Weighted Anderson clusters for the spin-(½, ½, 1) Heisenberg period-three chain

Each cell n ∈ ℤ has spins aₙ, bₙ and cₙ of lengths ½, ½ and 1 (ħ = 1), and

H = Σₙ [aₙ·bₙ + 0.5 bₙ·cₙ + 2 cₙ·aₙ₊₁].

Bound the ground-state energy per cell, e, by sharing each coupling among its copies in a finite cluster, equally and then optimally.

Gaps and percentage ranges come from the printed, rounded bounds, and the ranges are rounded outwards (lower ends down, upper ends up).

If the translates of K add up to H, then e is at least K's lowest level. All bounds are verified and rounded outwards. On the consecutive sites b₁, c₁, a₂, b₂ (written b₁…b₂), equal shares give

K = a₂·b₂ + (1/2) b₁·c₁ + 2 c₁·a₂.

For total spin ½, with b₁ + c₁ and b₁ + c₁ + a₂ of lengths (½, 0), (½, 1) or (3/2, 1), the matrix is [[−5/2, √3/4, 0], [√3/4, −1/3, 2√2/3], [0, 2√2/3, −7/6]]. The sectors of K begin at −2.613 for total spin ½ (3 multiplets), −1.992 for 3/2 (3) and 1.5 for 5/2 (1). The lowest is a root of 32λ³ + 128λ² + 98λ − 47. So e ≥ −2.613.

On a₁…b₂, equal shares give

K = (1/2) (a₁·b₁ + a₂·b₂ + b₁·c₁) + 2 c₁·a₂.

The sectors of K begin at −2.543 for total spin 0 (3 multiplets), −2.643 for 1 (6), −1.780 for 2 (4) and 1.5 for 3 (1). So e ≥ −2.643.

The lowest multiplet has ⟨a₁·b₁⟩ = −0.43 and ⟨a₂·b₂⟩ = −0.14. To first order, moving part of a positive coupling to a copy with a higher mean raises the level. Optimizing and rounding gives

K = 0.2 a₁·b₁ + 0.8 a₂·b₂ + 0.5 b₁·c₁ + 2 c₁·a₂.

The sectors of K begin at −2.546 for total spin 0, −2.5963 for 1, −1.902 for 2 and 1.5 for 3. So e ≥ −2.597.

Matrix-product states of bond dimension χ give e ≤ −2.525 (χ = 2), −2.5697 (χ = 4), −2.57641 (χ = 8) and −2.57642 (χ = 16 to 48). For 11 of the 23 clusters tried, picked by their results, the table has the lower bound with equal shares, that level's total spin, and the bound with optimized shares. A gap is the distance to −2.57642 as a fraction of |e| ≈ 2.57642.

cluster | spins | states | equal shares | total spin | gap | optimized | gap | time
b₁…b₂ | 4 | 24 | −2.613 | ½ | 1.4% | −2.613 | 1.4% | 0.01 s
b₁…c₂ | 5 | 72 | −2.598 | ½ | 0.84% | −2.597 | 0.80% | 0.01 s
c₁…b₃ | 6 | 144 | −2.602 | 0 | 0.99% | −2.597 | 0.80% | 0.02 s
c₁…c₃ | 7 | 432 | −2.5848 | 1 | 0.33% | −2.5812 | 0.19% | 0.05 s
b₁…c₃ | 8 | 864 | −2.589 | ½ | 0.49% | −2.5799 | 0.14% | 0.08 s
c₁…b₄ | 9 | 1728 | −2.5821 | 1 | 0.22% | −2.5779 | 0.057% | 0.1 s
a₁…a₄ | 10 | 3456 | −2.675 | ½ | 3.8% | −2.5789 | 0.096% | 0.2 s
b₁…b₄ | 10 | 3456 | −2.590 | ½ | 0.53% | −2.57737 | 0.037% | 0.3 s
c₁…c₄ | 10 | 5184 | −2.5820 | 0 | 0.22% | −2.5779 | 0.057% | 0.3 s
b₁…c₄ | 11 | 10368 | −2.5853 | ½ | 0.34% | −2.57720 | 0.030% | 0.9 s
c₁…a₅ | 11 | 10368 | −2.598 | ½ | 0.84% | −2.57719 | 0.030% | 1 s

So −2.57719 ≤ e ≤ −2.57642. The lower bound comes from the row c₁…a₅, by a separate certificate that is not printed. Optimized, c₁…c₃ already beats the −2.5820 of ten spins with equal shares. On c₁…b₄ optimizing gains 0.0042. With the rest kept equal, reweighting aₙ·bₙ alone recovers 76% of the unrounded gain; bₙ·cₙ alone, 1%; cₙ·aₙ₊₁ alone, 54% (separate gains need not add up).

On c₁…a₅, the rounded shares below, listed from left to right, prove e ≥ −2.5781. This cluster's −2.57719 in the table above uses the shares before rounding. At the optimum, some state of the lowest level gives all copies of a term one mean. The means are uncertified.

term | copies' means at equal shares | new shares | common mean at the optimum | trial state
aₙ·bₙ | −0.21, −0.20, −0.20 | 0.29, 0.5, 0.21 | −0.164 | −0.161
bₙ·cₙ | −0.91, −0.92, −0.93 | 0.24, 0.24, 0.02 | −0.941 | −0.943
cₙ·aₙ₊₁ | −0.96, −0.95, −0.95, −1.00 | 0.46, 1, 0.54, 0 | −0.971 | −0.972

The classical energy is −1.5, so fluctuations deepen it by 71.7 to 71.9%. Linear spin-wave theory gives −2.4294, above [−2.57719, −2.57642].

With coupling J on cₙ·aₙ₊₁, the cluster a₁…b₂ has these rounded best shares. The upper bounds use χ ≤ 16.

J | equal-share bound | shares of aₙ·bₙ | e ≥ | e ≤
0.5 | −1.226 | 0.5, 0.5 | −1.226 | −1.195
1 | −1.671 | 0.3, 0.7 | −1.654 | −1.626
3 | −3.635 | 0.1, 0.9 | −3.575 | −3.556
4 | −4.630 | 0, 1 | −4.566 | −4.546